Ground-state energy in 11 dimensions of matter with the Riesz repulsion 1/r¹⁵

Identical classical particles lie in 11 dimensions at mean density 1, with the pair energy v(r) = 1/r¹⁵. Bound e₀, the infimum of the energy per particle e over all periodic configurations, with any cell and any number of particles in it.

Bounds are rounded outwards (lower ones down, upper ones up). Gaps come from the printed bounds.

The potential is a mixture of Gaussians, v = ∫ exp(−τr²) dμ with dμ = τ^(13/2) dτ/Γ(15/2). Each is positive and has a positive transform, so it contributes at least the larger of 0 and [(π/τ)^(11/2) − 1]/2. So split v at τ = π into the narrow part s = Γ(15/2, πr²)/(Γ(15/2) r¹⁵) and the wide part w, with ŵ(k) = ∫₀^π (π/τ)^(11/2) exp(−π²k²/τ) dμ. Poisson summation gives
e = b + ½ Σ n s(r) + ½ Σ m ŵ(k),
where n is the mean number of partners at distance r, m ≥ 0 is the Bragg intensity at |k| > 0 (1 for each reciprocal vector of a lattice), and transforms use exp(−2πik·x). Both sums are nonnegative, as in Onsager's argument, so e₀ ≥ b = [ŵ(0) − w(0)]/2 ≈ (1.43041 − 0.38144)/2, which rounds down to 0.52448.

The lowest six of 10 crystals, with both sums taken over all shells and their tails bounded:
crystal | first two r (n) | ½ Σ n s | first two k (m) | ½ Σ m ŵ | e, at most
A₁₁⁺⁴ | 1.433 (132), 1.52 (440) | 0.4071 | 1.396 (132), 1.612 (990) | 0.0860 | 1.0176
A₁₁⁺³ | 1.396 (132), 1.612 (990) | 0.4364 | 1.433 (132), 1.52 (440) | 0.0852 | 1.0461
D₁₁⁺ | 1.414 (220), 1.658 (1024) | 0.4694 | 1.414 (220), 1.658 (1024) | 0.0900 | 1.0839
A₁₁⁺⁶ | 1.357 (132), 1.487 (132) | 0.6200 | 1.345 (132), 1.648 (924) | 0.1035 | 1.2480
A₁₁⁺² | 1.345 (132), 1.648 (924) | 0.6507 | 1.357 (132), 1.487 (132) | 0.1028 | 1.2780
D₁₁ | 1.328 (220), 1.878 (5302) | 1.19001 | 1.065 (22), 1.506 (220) | 0.18654 | 1.9011

The sums can't both be small. For any radial Schwartz function g, Σ n g(r) − Σ m ĝ(k) = ĝ(0) − g(0), so g ≤ s and ĝ ≥ −ŵ give Cohn and Kumar's bound e₀ ≥ b + [ĝ(0) − g(0)]/2. One shell, the same in r and k, satisfies this identity for every cubic in x = πr² times e⁻ˣ if 8x² − 90x + 195 = 0 and n = m = eˣ/((4/11)x − 1). The larger root is x = 8.320, so r = 1.6274 and n = 2027.6. A cubic can thus gain at most (2027.6/2)(0.00022908 + 6.2835×10⁻⁵), which rounds up to 0.296. With x = πr² and y = πk², the transform takes x, x², x³ times e⁻ˣ to 5.5 − y, 35.75 − 13y + y², 268.125 − 146.25y + 22.5y² − y³ times e⁻ʸ. So
g = (0.247 + 0.0259x + 0.0606x² − 0.0065x³) e⁻ˣ has
ĝ = (0.8130875 + 0.136925y − 0.08565y² + 0.0065y³) e⁻ʸ.
Interval arithmetic proves both inequalities for this pair, which gains 0.28304375: e₀ ≥ 0.80.

Optimized polynomials, verified in the same way. Gaps are relative to the upper bound. The shells (uncertified) are the first with a weight over 0.001 in the relaxed optimum, the cheapest n, m ≥ 0 that obey Poisson's formula to that degree. No configuration need have them.
degree | r (n) | k (m) | lower bound | gap | seconds
3 | 1.627 (2028) | 1.627 (2028) | 0.820 | 19% | 0.06
7 | 1.567 (1186), 2.191 (3.42×10⁴) | 1.567 (1186), 2.191 (3.42×10⁴) | 0.895 | 12% | 0.07
11 | 1.553 (1038), 2.12 (2.03×10⁴) | 1.552 (1038), 2.119 (2.03×10⁴) | 0.914 | 10% | 0.09
19 | 1.548 (991), 2.093 (1.65×10⁴) | 1.548 (991), 2.093 (1.65×10⁴) | 0.9212 | 9.5% | 0.1
31 | 1.547 (986), 2.089 (1.60×10⁴) | 1.547 (986), 2.089 (1.60×10⁴) | 0.9217 | 9.4% | 0.2
So 0.9217 ≤ e₀ ≤ 1.0176.

On the A₁₁⁺⁴ crystal, the slack n (s − g)/2 or m (ŵ + ĝ)/2 of the last g is shared as 32.3% at r = 1.433, 2.5% at r = 1.52, 18.5% at r = 1.755, 32.2% at k = 1.396, 6.9% at k = 1.612, 3.3% at k = 1.974 and 4.3% farther out.

With the g of degree 31, Σ n (s − g) is at most twice the gap of 0.0959 in any configuration at least as good as the best crystal here. For r ≤ 1.25, s − g ≥ 0.018, so a particle averages at most 11 partners there, where an ideal gas has 22.